The curvature of the energy in N for the spin-1/2 XXZ model on a wheel with seven spokes

The bonds ⟨ij⟩ are 1–2, 1–7, 1–8, 2–3, 2–8, 3–4, 3–8, 4–5, 4–8, 5–6, 5–8, 6–7, 6–8, 7–8. H = Σ J [Δ SᵢᶻSⱼᶻ − SᵢˣSⱼˣ − SᵢʸSⱼʸ], in the sector whose total Sᶻ is N below its maximum. With E(N) the lowest eigenvalue, is G = E(N + 1) + E(N − 1) − 2E(N) positive?
  (a) N = 3; J = 4; Δ = −2
  (b) N = 3; J = 4; Δ = 2

Bounds are rounded outwards (lower ones down, upper ones up). Percentages come from the rounded numbers as printed.

(a) Take N = 2. No off-diagonal element is positive, so by Perron–Frobenius some ground state is nonnegative and has every symmetry. Up to the site permutations (1 2 3 4 5 6 7) and (1 2)(3 7)(4 6), the amplitudes (with their weights) are ψ₁ on ↓↓↑↑↑↑↑↑ (7), ψ₂ on ↓↑↓↑↑↑↑↑ (7), ψ₃ on ↓↑↑↓↑↑↑↑ (7), ψ₄ on ↓↑↑↑↑↑↑↓ (7). The weight w counts the configurations that share an amplitude. H is symmetric for the squared norm Σ wψ², and ⟨H⟩ = Σ wψ(Hψ)/Σ wψ². On the amplitudes, H acts as
  (Hψ)₁ = −12ψ₁ − 4ψ₂ − 4ψ₄
  (Hψ)₂ = −4ψ₁ − 4ψ₂ − 4ψ₃ − 4ψ₄
  (Hψ)₃ = −4ψ₂ − 8ψ₃ − 4ψ₄
  (Hψ)₄ = −4ψ₁ − 4ψ₂ − 4ψ₃
For any positive ψ, the lowest level is a weighted average of the entry-by-entry ratios Hψ/ψ, as the overlap of ψ with that nonnegative ground state shows. So the least ratio is a lower bound (Barta), while ⟨H⟩ is an upper bound. ψ = (32, 21, 18, 17) gives Hψ = (−536, −352, −296, −284), with ratios of about −16.75, −16.76, −16.44, −16.71. The least gives E(2) ≥ −352/21 ≥ −16.7620, and ⟨H⟩ = (−120064 − 51744 − 37296 − 33796)/(7168 + 3087 + 2268 + 2023) ≤ −16.6987.

Take N = 3. The amplitudes (with their weights) are ψ₁ on ↓↓↓↑↑↑↑↑ (7), ψ₂ on ↓↓↑↓↑↑↑↑ (14), ψ₃ on ↓↓↑↑↓↑↑↑ (7), ψ₄ on ↓↓↑↑↑↑↑↓ (7), ψ₅ on ↓↑↓↑↓↑↑↑ (7), ψ₆ on ↓↑↓↑↑↑↑↓ (7), ψ₇ on ↓↑↑↓↑↑↑↓ (7). Now
  (Hψ)₁ = −8ψ₁ − 4ψ₂ − 4ψ₄ − 2ψ₆
  (Hψ)₂ = −2ψ₁ − 2ψ₂ − 2ψ₃ − 2ψ₄ − 2ψ₅ − 2ψ₆ − 2ψ₇
  (Hψ)₃ = −4ψ₂ − 2ψ₄ − 4ψ₅ − 4ψ₇
  (Hψ)₄ = −4ψ₁ − 4ψ₂ − 2ψ₃ − 4ψ₆
  (Hψ)₅ = −4ψ₂ − 4ψ₃ + 4ψ₅ − 4ψ₆ − 2ψ₇
  (Hψ)₆ = −2ψ₁ − 4ψ₂ − 4ψ₄ − 4ψ₅ + 8ψ₆ − 4ψ₇
  (Hψ)₇ = −4ψ₂ − 4ψ₃ − 2ψ₅ − 4ψ₆ + 4ψ₇
ψ = (11, 6, 5, 7, 4, 5, 4) gives Hψ = (−150, −84, −70, −98, −56, −66, −56), with ratios of about −13.64, −14, −14, −14, −14, −13.2, −14. The least gives E(3) ≥ −14, and ⟨H⟩ = (−11550 − 7056 − 2450 − 4802 − 1568 − 2310 − 1568)/(847 + 504 + 175 + 343 + 112 + 175 + 112) = −1118/81 ≤ −13.8024.

Take N = 4. The amplitudes (with their weights) are ψ₁ on ↓↓↓↓↑↑↑↑ (7), ψ₂ on ↓↓↓↑↓↑↑↑ (14), ψ₃ on ↓↓↓↑↑↑↑↓ (7), ψ₄ on ↓↓↑↓↓↑↑↑ (7), ψ₅ on ↓↓↑↓↑↓↑↑ (7), ψ₆ on ↓↓↑↓↑↑↑↓ (14), ψ₇ on ↓↓↑↑↓↑↑↓ (7), ψ₈ on ↓↑↓↑↓↑↑↓ (7). Now
  (Hψ)₁ = −4ψ₁ − 4ψ₂ − 4ψ₃ − 4ψ₆
  (Hψ)₂ = −2ψ₁ + 2ψ₂ − 2ψ₃ − 2ψ₄ − 2ψ₅ − 2ψ₆ − 2ψ₇ − 2ψ₈
  (Hψ)₃ = −4ψ₁ − 4ψ₂ − 4ψ₃ − 4ψ₆
  (Hψ)₄ = −4ψ₂ + 4ψ₄ − 4ψ₅ − 4ψ₆ − 4ψ₇
  (Hψ)₅ = −4ψ₂ − 4ψ₄ + 8ψ₅ − 4ψ₆ − 4ψ₈
  (Hψ)₆ = −2ψ₁ − 2ψ₂ − 2ψ₃ − 2ψ₄ − 2ψ₅ + 2ψ₆ − 2ψ₇ − 2ψ₈
  (Hψ)₇ = −4ψ₂ − 4ψ₄ − 4ψ₆ + 4ψ₇ − 4ψ₈
  (Hψ)₈ = −4ψ₂ − 4ψ₅ − 4ψ₆ − 4ψ₇ + 8ψ₈
ψ = (32, 19, 32, 16, 13, 19, 16, 13) gives Hψ = (−408, −244, −408, −204, −164, −244, −204, −164), with ratios of about −12.75, −12.84, −12.75, −12.75, −12.62, −12.84, −12.75, −12.62. The least gives E(4) ≥ −244/19 ≥ −12.8422, and ⟨H⟩ = (−91392 − 64904 − 91392 − 22848 − 14924 − 64904 − 22848 − 14924)/(7168 + 5054 + 7168 + 1792 + 1183 + 5054 + 1792 + 1183) ≤ −12.7701.

Hence G ≥ −12.8422 − 16.762 − 2·(−13.8024) = −1.9994 and G ≤ −12.7701 − 16.6987 − 2·(−14) = −1.4688, a range of 29% of the uncertified numerical value −1.857. So G < 0, and N = 3 minimizes E − μN at no chemical potential μ.

(b) Take N = 2. Up to the site permutations (1 2 3 4 5 6 7) and (1 2)(3 7)(4 6), the amplitudes (with their weights) are ψ₁ on ↓↓↑↑↑↑↑↑ (7), ψ₂ on ↓↑↓↑↑↑↑↑ (7), ψ₃ on ↓↑↑↓↑↑↑↑ (7), ψ₄ on ↓↑↑↑↑↑↑↓ (7). Now
  (Hψ)₁ = 12ψ₁ − 4ψ₂ − 4ψ₄
  (Hψ)₂ = −4ψ₁ + 4ψ₂ − 4ψ₃ − 4ψ₄
  (Hψ)₃ = −4ψ₂ − 4ψ₄
  (Hψ)₄ = −4ψ₁ − 4ψ₂ − 4ψ₃ − 8ψ₄
ψ = (6, 10, 11, 24) gives Hψ = (−64, −124, −136, −300), with ratios of about −10.67, −12.4, −12.36, −12.5. The least gives E(2) ≥ −25/2 = −12.5, and ⟨H⟩ = (−2688 − 8680 − 10472 − 50400)/(252 + 700 + 847 + 4032) ≤ −12.3889.

Take N = 3. The amplitudes (with their weights) are ψ₁ on ↓↓↓↑↑↑↑↑ (7), ψ₂ on ↓↓↑↓↑↑↑↑ (14), ψ₃ on ↓↓↑↑↓↑↑↑ (7), ψ₄ on ↓↓↑↑↑↑↑↓ (7), ψ₅ on ↓↑↓↑↓↑↑↑ (7), ψ₆ on ↓↑↓↑↑↑↑↓ (7), ψ₇ on ↓↑↑↓↑↑↑↓ (7). Now
  (Hψ)₁ = 8ψ₁ − 4ψ₂ − 4ψ₄ − 2ψ₆
  (Hψ)₂ = −2ψ₁ − 2ψ₂ − 2ψ₃ − 2ψ₄ − 2ψ₅ − 2ψ₆ − 2ψ₇
  (Hψ)₃ = −4ψ₂ − 2ψ₄ − 4ψ₅ − 4ψ₇
  (Hψ)₄ = −4ψ₁ − 4ψ₂ − 2ψ₃ − 4ψ₆
  (Hψ)₅ = −4ψ₂ − 4ψ₃ − 12ψ₅ − 4ψ₆ − 2ψ₇
  (Hψ)₆ = −2ψ₁ − 4ψ₂ − 4ψ₄ − 4ψ₅ − 8ψ₆ − 4ψ₇
  (Hψ)₇ = −4ψ₂ − 4ψ₃ − 2ψ₅ − 4ψ₆ − 12ψ₇
ψ = (6, 15, 18, 12, 37, 32, 37) gives Hψ = (−124, −314, −380, −248, −778, −672, −778), with ratios of about −20.67, −20.93, −21.11, −20.67, −21.03, −21, −21.03. The least gives E(3) ≥ −190/9 ≥ −21.1112, and ⟨H⟩ = (−5208 − 65940 − 47880 − 20832 − 201502 − 150528 − 201502)/(252 + 3150 + 2268 + 1008 + 9583 + 7168 + 9583) ≤ −21.0042.

Take N = 4. The amplitudes (with their weights) are ψ₁ on ↓↓↓↓↑↑↑↑ (7), ψ₂ on ↓↓↓↑↓↑↑↑ (14), ψ₃ on ↓↓↓↑↑↑↑↓ (7), ψ₄ on ↓↓↑↓↓↑↑↑ (7), ψ₅ on ↓↓↑↓↑↓↑↑ (7), ψ₆ on ↓↓↑↓↑↑↑↓ (14), ψ₇ on ↓↓↑↑↓↑↑↓ (7), ψ₈ on ↓↑↓↑↓↑↑↓ (7). Now
  (Hψ)₁ = 4ψ₁ − 4ψ₂ − 4ψ₃ − 4ψ₆
  (Hψ)₂ = −2ψ₁ − 6ψ₂ − 2ψ₃ − 2ψ₄ − 2ψ₅ − 2ψ₆ − 2ψ₇ − 2ψ₈
  (Hψ)₃ = −4ψ₁ − 4ψ₂ + 4ψ₃ − 4ψ₆
  (Hψ)₄ = −4ψ₂ − 4ψ₄ − 4ψ₅ − 4ψ₆ − 4ψ₇
  (Hψ)₅ = −4ψ₂ − 4ψ₄ − 16ψ₅ − 4ψ₆ − 4ψ₈
  (Hψ)₆ = −2ψ₁ − 2ψ₂ − 2ψ₃ − 2ψ₄ − 2ψ₅ − 6ψ₆ − 2ψ₇ − 2ψ₈
  (Hψ)₇ = −4ψ₂ − 4ψ₄ − 4ψ₆ − 4ψ₇ − 4ψ₈
  (Hψ)₈ = −4ψ₂ − 4ψ₅ − 4ψ₆ − 4ψ₇ − 16ψ₈
ψ = (5, 15, 5, 17, 40, 15, 17, 40) gives Hψ = (−120, −368, −120, −416, −988, −368, −416, −988), with ratios of about −24, −24.53, −24, −24.47, −24.7, −24.53, −24.47, −24.7. The least gives E(4) ≥ −247/10 = −24.7, and ⟨H⟩ = (−4200 − 77280 − 4200 − 49504 − 276640 − 77280 − 49504 − 276640)/(175 + 3150 + 175 + 2023 + 11200 + 3150 + 2023 + 11200) ≤ −24.6328.

Hence G ≥ −24.7 − 12.5 − 2·(−21.0042) = 4.8084 and G ≤ −24.6328 − 12.3889 − 2·(−21.1112) = 5.2007, a range of 7.9% of the numerical value 4.981. So G > 0, and at any chemical potential μ strictly between −8.5042 and −3.6958, E − μN is lower at N = 3 than at 2 or 4.